Shifting the density of four strictly correlated atoms on 7 sites of a triangular lattice

A finite lattice model has four atoms, at most one per site. Along two unit vectors at 60°, the sites are A (3,0), B (2,1), C (0,3), D (6,0), E (7,0), F (6,1), G (5,2):

     A     D E
    B       F
           G
  C

The soft-core pair energy 100/(1 + r⁶/27) is rounded to w = 96, 50, 30, 4, 2, 1, 1, 0, 0, 0, 0 at squared distances r² = 1, 3, 4, 9, 12, 13, 16, 21, 27, 28, 37. For 0 ≤ x ≤ 0.85 the mean occupations are ρ = A 0.25, B 0.15 + x, C 0.05 + x, D 0.95, E 1 − x, F 1 − x, G 0.6. A plan is a mixture of configurations (lists of occupied sites) with these means, and V(x) is the least mean repulsion of any plan.

The pair energies are
   B  C D  E  F  G
A 96  4 4  1  1  2
B    30 1  0  1  1
C       0  0  0  0
D         96 96 50
E            96 30
F               96

Lower bounds. For a potential u on the sites, let c be the least of repulsion minus summed u over the 35 configurations. Averaging over a plan gives V(x) ≥ c + Σ u_i ρ_i(x), a line of slope u_B + u_C − u_E − u_F. Each u below is optimal at the stated x, and a configuration that attains c is in brackets.
1. At x = 0, u = (6, 2, 0, 244, 222, 288, 176) has c = 294 − 760 = −466 (ADEF) and Σuρ = 849.2 − 508x, so V ≥ 383.2 − 508x.
2. At x = 0.85, u = (71, 94, 0, 86, 63, 64, 18) has c = 135 − 251 = −116 (ABCD) and Σuρ = 251.35 − 33x, so V ≥ 135.35 − 33x.
3. Lines 1 and 2 cross at x ≈ 0.52, where u = (0, 23, 21, 139, 117, 183, 137) has c = 105 − 343 = −238 (ACDF) and Σuρ = 518.75 − 256x, so V ≥ 280.75 − 256x.
4. Lines 1 and 3 cross at x ≈ 0.41, where u = (0, 23, 21, 203, 183, 249, 137) has c = 105 − 473 = −368 (ACDF) and Σuρ = 711.55 − 388x, so V ≥ 343.55 − 388x.
5. Lines 2 and 3 cross at x ≈ 0.65, where u = (71, 94, 0, 119, 96, 97, 51) has c = 198 − 380 = −182 (ABDE) and Σuρ = 368.5 − 99x, so V ≥ 186.5 − 99x.
6. Lines 1 and 4 cross at x ≈ 0.33, where u = (6, 2, 0, 211, 189, 255, 143) has c = 105 − 472 = −367 (ACDF) and Σuρ = 732.05 − 442x, so V ≥ 365.05 − 442x.
7. Lines 3 and 4 cross at x ≈ 0.48, where u = (0, 23, 21, 139, 119, 185, 137) has c = 105 − 345 = −240 (ACDF) and Σuρ = 522.75 − 260x, so V ≥ 282.75 − 260x.
8. Lines 3 and 5 cross at x ≈ 0.60, where u = (70, 93, 0, 118, 96, 97, 51) has c = 130 − 310 = −180 (ABEG) and Σuρ = 367.15 − 100x, so V ≥ 187.15 − 100x.
9. Lines 4 and 6 cross at x ≈ 0.40, where u = (4, 2, 0, 207, 187, 253, 141) has c = 105 − 464 = −359 (ACDF) and Σuρ = 722.55 − 438x, so V ≥ 363.55 − 438x.

Upper bounds. At both ends, and wherever the highest line changes, a plan attains it:
x = 0: 0.55 DEFG + 0.2 ADEF + 0.15 BDEF + 0.05 AEFG + 0.05 CDEF costs 0.55·464 + 0.2·294 + 0.15·290 + 0.05·226 + 0.05·288 = 383.2.
Lines 1 and 6, x = 18.15/66 = 0.275: 0.275 BDEG + 0.275 CDFG + 0.2 ADEF + 0.15 BDEF + 0.05 AEFG + 0.05 CDEF costs 0.275·178 + 0.275·242 + 0.2·294 + 0.15·290 + 0.05·226 + 0.05·288 = 243.5.
Lines 6 and 9, x = 1.5/4 = 0.375: 0.375 BDEG + 0.2 ACDF + 0.175 CDFG + 0.15 BDEF + 0.05 AEFG + 0.05 CDEF costs 0.375·178 + 0.2·105 + 0.175·242 + 0.15·290 + 0.05·226 + 0.05·288 = 199.3.
Lines 9 and 4, x = 20/50 = 0.4: 0.4 BDEG + 0.25 ACDF + 0.15 CDFG + 0.1 BDEF + 0.05 BEFG + 0.05 CDEF costs 0.4·178 + 0.25·105 + 0.15·242 + 0.1·290 + 0.05·224 + 0.05·288 = 188.35.
Lines 4 and 7, x = 60.8/128 = 0.475: 0.475 BDEG + 0.25 ACDF + 0.15 BCDF + 0.075 CDFG + 0.05 CEFG costs 0.475·178 + 0.25·105 + 0.15·128 + 0.075·242 + 0.05·222 = 159.25.
Lines 7 and 3, x = 2/4 = 0.5: 0.45 BDEG + 0.2 ACDF + 0.2 BCDF + 0.1 CDFG + 0.05 ACEG costs 0.45·178 + 0.2·105 + 0.2·128 + 0.1·242 + 0.05·37 = 152.75.
Lines 3 and 8, x = 93.6/156 = 0.6: 0.35 BDEG + 0.2 ACDF + 0.2 BCDF + 0.2 BCDG + 0.05 ACEG costs 0.35·178 + 0.2·105 + 0.2·128 + 0.2·82 + 0.05·37 = 127.15.
Lines 8 and 5, x = 0.65: 0.3 BCDG + 0.25 BDEG + 0.2 ACDF + 0.15 BCDF + 0.05 ABEG + 0.05 BCDE costs 0.3·82 + 0.25·178 + 0.2·105 + 0.15·128 + 0.05·130 + 0.05·127 = 122.15.
Lines 5 and 2, x = 51.15/66 = 0.775: 0.55 BCDG + 0.15 BCDF + 0.125 ABDE + 0.075 ACDF + 0.05 ABEG + 0.05 BCDE costs 0.55·82 + 0.15·128 + 0.125·198 + 0.075·105 + 0.05·130 + 0.05·127 = 109.775.
x = 0.85: 0.55 BCDG + 0.15 ABCD + 0.15 BCDF + 0.05 ABDE + 0.05 ABEG + 0.05 BCDE costs 0.55·82 + 0.15·135 + 0.15·128 + 0.05·198 + 0.05·130 + 0.05·127 = 107.3.
Mixing neighbouring plans attains it in between, so V is exact throughout. Its greatest sag below its end-to-end chord is 69.77, and relative to that the largest gap was 42% with 2 lines, 13% with 3, 12% with 4, 5.2% with 5, 0.14% with 6 and 0.13% with 7 or 8.

At a kink two potentials are optimal, so their difference stops a combination of counts n from fluctuating:
x | slope | in every optimal plan
0.275 | −508 → −442 | n(ABC) = 1
0.375 | −442 → −438 | n(BC) − n(D) = 0
0.4 | −438 → −388 | n(BC) = 1
0.475 | −388 → −260 | n(DEF) = 2
0.5 | −260 → −256 | n(EF) = 1
0.6 | −256 → −100 | 7n(AB) − 5n(FG) = 2
0.65 | −100 → −99 | n(ABD) = 2
0.775 | −99 → −33 | n(ABC) = 2
For any bias b between −256 and −100, V(x) − bx is least at x = 0.6.